Relaxation rate of a facilitated spin chain with a softened constraint

In equilibrium the sites of an infinite chain independently hold 0 or 1, with probabilities 2/3 and 1/3. Site i is redrawn at rate 1 if at least one of the sets {i + 1, i + 2} and {i + 2, i + 3} holds only 1's, and at rate 1/10 otherwise. Bound the generator's gap Δ.

All bounds are rounded outwards (lower ones down, upper ones up). The percentage width comes from the printed bounds, as does the percentage after “at least”, which is rounded down.

Minus the generator is H = Σhᵢ, where hᵢ = g(1 − average over site i), and the rate g depends on the context, which is written with a dot for that site. Comparison with independent sites gives Δ ≥ 1/10.

On 2 free sites (in parentheses) between fixed ones, the nonzero blocks of H are
(00,01,10,11)000 (and 2 more with this spectrum): [[2,−1,−1,0], [−2,3,0,−1], [−2,0,3,−1], [0,−2,−2,4]]/30, eigenvalues 0, 1/10 (×2), 1/5
(00,01,10,11)011: [[11,−10,−1,0], [−20,21,0,−1], [−2,0,12,−10], [0,−2,−20,22]]/30, eigenvalues 0, 1/10, 1, 11/10
(00,01,10,11)100 (and 1 more with this spectrum): [[2,−1,−1,0], [−2,12,0,−10], [−2,0,3,−1], [0,−20,−2,22]]/30, characteristic polynomial x(10x − 1)(50x² − 60x + 7), eigenvalues 0, 1/10, (6 − √22)/10, (6 + √22)/10
(00,01,10,11)110 (and 1 more with this spectrum): [[2,−1,−1,0], [−2,3,0,−1], [−2,0,3,−1], [0,−2,−2,4]]/3, eigenvalues 0, 1 (×2), 2

On 3 free sites, the slowest blocks of H are
(000,001,010,011,100,101,110,111)000 (and 2 more with this spectrum): [[3,−1,−1,0,−1,0,0,0], [−2,4,0,−1,0,−1,0,0], [−2,0,4,−1,0,0,−1,0], [0,−2,−2,14,0,0,0,−10], [−2,0,0,0,4,−1,−1,0], [0,−2,0,0,−2,5,0,−1], [0,0,−2,0,−2,0,5,−1], [0,0,0,−20,0,−2,−2,24]]/30, characteristic polynomial x(10x − 1)²(5x − 1)²(250x³ − 375x² + 110x − 8), eigenvalues 0, 1/10 (×2), 0.113, 1/5 (×2), 0.249, …
(000,001,010,011,100,101,110,111)011: [[12,−10,−1,0,−1,0,0,0], [−20,22,0,−1,0,−1,0,0], [−2,0,13,−10,0,0,−1,0], [0,−2,−20,32,0,0,0,−10], [−2,0,0,0,13,−10,−1,0], [0,−2,0,0,−20,23,0,−1], [0,0,−2,0,−2,0,14,−10], [0,0,0,−20,0,−2,−20,42]]/30, characteristic polynomial x(10x − 1)(x − 1)(10x − 11)(2500x⁴ − 8750x³ + 9050x² − 2865x + 232), eigenvalues 0, 1/10, 0.124, 0.350, 1, …

Upper bounds. A test function Σₓe^(ikx)uₓ gives Δ ≤ f/S, its Dirichlet form over its variance, per site. Below, [w] is 1 where the string w occurs and 0 elsewhere. For u = [0000] at k = 0, f sums probability × rate × |change|² over one direction of each move that contributes: 000(1→0)000 64/2187 × 1/15 × 16; 000(1→0)001 32/2187 × 1/15 × 9; 000(1→0)010 32/2187 × 1/15 × 4; 000(1→0)011 16/2187 × 2/3 × 4; 000(1→0)10 16/729 × 1/15 × 1; 000(1→0)11 8/729 × 2/3 × 1; 100(1→0)000 32/2187 × 1/15 × 9; 100(1→0)001 16/2187 × 1/15 × 4; 100(1→0)010 16/2187 × 1/15 × 1; 100(1→0)011 8/2187 × 2/3 × 1; 10(1→0)000 16/729 × 1/15 × 4; 10(1→0)001 8/729 × 1/15 × 1; 1(1→0)000 8/243 × 1/15 × 1. S is the Fourier sum of the covariances at all distances, and both come from unrounded values. The best few distinct bounds from each length of string, with k the best multiple of π/2 or π/3 for each u:
u | mean | covariance at distance 0, 1, … | k | S | f | Δ ≤
[0] | 2/3 | 2/9 | 0 | 2/9 | 8/135 | 4/15
[00] | 4/9 | 20/81, 8/81 | 0 | 4/9 | 44/405 | 11/45
[10] | 2/9 | 14/81, −4/81 | π | 22/81 | 28/405 | 14/55
[000] | 8/27 | 152/729, 80/729, 32/729 | 0 | 376/729 | 76/729 | 19/94
[010] | 4/27 | 92/729, −16/729, 8/729 | π | 140/729 | 146/3645 | 73/350
[0000] | 16/81 | 1040/6561, 608/6561, 320/6561, 128/6561 | 0 | 3152/6561 | 3104/32805 | 194/985
[00000] | 32/243 | 0.114, 0.0704, 0.0412, 0.0217, … | 0 | 7840/19683 | 4816/59049 | 43/210
[000000] | 64/729 | 0.0801, 0.0508, 0.0313, 0.0183, … | 0 | 0.308 | 0.0675 | 0.220
Optimizing u on 2, 3, 7, 9 sites (2, 4, 64, 256 parameters, 0.6 s) gives Δ ≤ 0.242, 0.161, 0.1345, 0.1338.

Lower bounds. Let εₘ be the least nonzero level of m consecutive terms with the worst fixed boundary. Terms more than 3 apart commute, so their products are ≥ 0, and ‖h‖ ≤ 1. Squaring the block and adding its translates, as Knabe did, then gives Δ ≥ (mεₘ − 3²)/(m − 3), which no length below makes positive. More flexibly, a semidefinite program makes Σᵢⱼhᵢhⱼ/(m − |i − j|) − γΣhᵢ/m + Y⊗1 − 1⊗Y ≥ 0 on the block, where Y acts on the excited states of m − 1 terms, within each class of strings that they connect. Over all translates Y cancels and only distant products are missing, so H² ≥ γH and Δ ≥ γ.
m | largest matrix | εₘ ≥ | that boundary | unknowns in Y | γ | seconds
4 | 16 | 1/10 | …000 | 224 | 0.0215 | 0.09
5 | 32 | 1/10 | …000 | 960 | 0.112 | 0.4
6 | 64 | 1/10 | …000 | 3968 | 0.1297 | 14
7 | 128 | 0.099999 | …000 | – | not run | 0.06
8 | 256 | 0.099999 | …000 | – | not run | 0.3

What mattered at m = 5. Each version of that inequality is limited by a worst block state (uncertified), whose products at distance 0, 1, … add up to about the best γ, in units of its energy. With Y = 0 it has ≈0, 77, 4, 10, 9% of its energy on successive terms (averaged over degenerate states), whereas Y forces equal shares.
version | % of its energy in the leading contexts | products by distance | γ
Y = 0 | ·000: 23, ·011: 22, ·111: 15, ·010: 11, the rest: 29 | 0.526, 0.072, −0.405, −0.361, ≈0 | none
no products beyond distance 3 | ·000: 34, ·100: 20, ·001: 13, ·101: 9, the rest: 24 | 0.2517, 0.0129, −0.1233, −0.0553 | 0.0859
full | ·000: 36, ·100: 18, ·010: 12, ·001: 11, the rest: 23 | 0.248, 0.010, −0.095, −0.064, 0.013 | 0.112

So 0.1297 ≤ Δ ≤ 0.1338, a width of 3.1% of the upper bound. The level ε₈ ≤ 0.100001, with ≈0, ≈0, ≈0, ≈0, ≈0, ≈0, 44, 56% of its energy on successive terms (averaged over its degenerate states), lies at least 22% below Δ: the ends put it inside the bulk gap.